The saturation field of a spin-(1, ½, ½) Heisenberg strip with three sites and three squares per cell

Each cell n ∈ ℤ has spins aₙ, bₙ and cₙ of lengths 1, ½ and ½ (ħ = 1), and

H = H₀ − h Sᶻ_total, with H₀ = Σₙ [aₙ·bₙ + aₙ·cₙ + bₙ·bₙ₊₁ + bₙ·cₙ₊₁ + cₙ·bₙ₊₁].

Bracket h_sat, the least h at which the polarized state is a ground state.

Upper bounds are rounded up.

The polarized state has ⟨H₀⟩ = 2 × 1/2 + 3 × 1/4 = 1.75 per cell. A magnon (one spin lowered by a step) of momentum k costs an eigenvalue of h + T, where the Hermitian matrix T has

T_aa = −1, T_bb = −3 + cos k, T_cc = −2, T_ab = 0.5√2, T_ac = 0.5√2, T_bc = cos k.

With u = cos k, det(h + T) = h³ + uh² − 6h² − u²h − 3uh + 10h + u² + 2.5u − 3.5. This is h(h − 3)(h − 2) at k = 0 and h³ − 7h² + 12h − 5 at k = π. Over all k, the largest root in h occurs at k = π. Below it a magnon lowers the energy, so h_sat ≥ h₁ ≈ 4.65109.

For each spin let ν = s − Sᶻ and β = S⁺/√(2s). Then, summing the quadratic form over sites, H = const + β†(h + T)β + V, with

V = Σₙ [ν(aₙ)ν(bₙ) + ν(aₙ)ν(cₙ) + ν(bₙ)ν(bₙ₊₁) + ν(bₙ)ν(cₙ₊₁) + ν(cₙ)ν(bₙ₊₁) + (h − 1) ν(aₙ)(ν(aₙ) − 1)/2].

Every part is nonnegative at h₁, so h_sat = h₁ exactly.

For comparison, H is the sum of the translates of

K = a₂·b₂ + a₂·c₂ + b₁·b₂ + b₁·c₂ + c₁·b₂ − h[aᶻ₂ + (1/2) (bᶻ₁ + bᶻ₂ + cᶻ₁ + cᶻ₂)],

whose polarized state lies below all its states with 1, 2, 3 and 4 magnons beyond h ≈ 5.0472, 4.161, 2.560 and 1.630 respectively (no larger number needs more than the highest of these), so h_sat ≤ 5.048. Adding to K the best terms that cancel between translates gives 4.65110.

With coupling g on cₙ·bₙ₊₁, the cluster a₁…a₃ confirms each h₁ as h_sat to 0.00001:

g | h₁ | reached at
−1 | 3.2470 | k = π
0.25 | 4.0617 | k = π
0.5 | 4.2517 | k = π
1.5 | 5.0712 | k = π
2 | 5.5070 | k = π
3 | 6.4115 | k = π